Certified correlations of a spin-(3/2, ½, ½) Heisenberg strip with three sites, one triangle and six squares per cell

Each cell n ∈ ℤ has spins aₙ, bₙ and cₙ of lengths 3/2, ½ and ½ (ħ = 1), and

H = Σₙ [aₙ·bₙ + aₙ·cₙ + aₙ·aₙ₊₁ + bₙ·cₙ + bₙ·cₙ₊₁ + cₙ·bₙ₊₁ + cₙ·aₙ₊₂].

Bound the mean of O = aₙ·cₙ, averaged over n, in every ground state, and then other correlations.

Bounds, including those on probabilities, are rounded outwards (lower ones down, upper ones up). Widths and probabilities come from the printed bounds.

The spectrum of O runs from −1.25 to 0.75. A matrix-product state of bond dimension χ = 48 has energy at most U = −5.6608 per cell. A ground state of H is a trial state for H + tΣₙO, so if that operator's energy is at least L(t), then t⟨O⟩ ≥ L(t) − U.

Averaged over translations, any state's density matrix on the consecutive sites b₁, c₁, a₂, b₂, c₂, a₃, b₃, c₃, a₄ (written b₁…a₄) has equal marginals on its first and last six spins. Minimizing the energy over all such matrices, at round values of t picked with hindsight from the optimization below, gives:

t | L(t) | ⟨O⟩
−2 | −4.686 | ≤ −0.487
−1 | −5.128 | ≤ −0.532
−0.5 | −5.482 | ≤ −0.357
1 | −6.850 | ≥ −1.190
2 | −7.910 | ≥ −1.125
5 | −11.371 | ≥ −1.143

With t optimized for each side, and shown rounded, the interval closes as follows. Each row rests on separate certificates, which are not printed. At infinite t, H drops out, which leaves a bound on O alone, such as an end of its spectrum. Widths are fractions of the operator's spectral range.

best cluster tried of each length, by L(0) | L(0) | best t (lower, upper) | ⟨O⟩ | width | time
b₁…a₃ | −6.919 | ∞, −2.409 | −1.25 to −0.092 | 58% | 0.2 s
a₁…a₃ | −6.144 | 4.8, −1.616 | −1.176 to −0.334 | 42% | 0.5 s
c₁…a₄ | −5.982 | 3.9, −1.392 | −1.166 to −0.527 | 32% | 1 s
b₁…a₄ | −5.897 | 2.5, −1.269 | −1.122 to −0.546 | 29% | 4 s

Without any U, b₁…a₄ allows −1.25 to 0.75; with U = −4.74999 (χ = 1), −1.25 to −0.038; with U = −5.259 (χ = 2), −1.217 to −0.291; with U = −5.491 (χ = 4), −1.175 to −0.426; with U = −5.612 (χ = 8), −1.140 to −0.509.

The same method bounds other means. The last two columns, from the density matrix that gives L(0) and from the trial state, are uncertified.

operator | spectral range | proved on b₁…a₄ | width | at L(0) | trial state
aₙ·bₙ | 2 | −1.192 to −0.624 | 28% | −0.986 | −0.949
aₙ·cₙ | 2 | −1.122 to −0.546 | 29% | −0.878 | −0.852
aₙ·aₙ₊₁ | 6 | −2.872 to −2.305 | 9.5% | −2.676 | −2.573
bₙ·cₙ | 1 | 0.019 to 0.25 | 23% | 0.219 | 0.217
bₙ·cₙ₊₁ | 1 | −0.546 to −0.106 | 44% | −0.341 | −0.313
cₙ·bₙ₊₁ | 1 | −0.548 to −0.121 | 43% | −0.349 | −0.337
cₙ·aₙ₊₂ | 2 | −1.131 to −0.544 | 29% | −0.884 | −0.854
cₙ·aₙ₊₁ | 2 | 0.492 to 0.75 | 13% | 0.716 | 0.718
bₙ·aₙ₊₁ | 2 | 0.462 to 0.75 | 14% | 0.714 | 0.707

These averages over n have consequences, such as the following. The spins aₙ and bₙ add up to 1 with mean probability 68.7 to 97.1%. The spins aₙ and cₙ add up to 1 with mean probability 64.8 to 93.6%. The spins aₙ and aₙ₊₁ are entangled for at least some n, as −2.305 < −2.25, the limit for separable states. The term bₙ·cₙ has a positive mean energy, at least 0.019.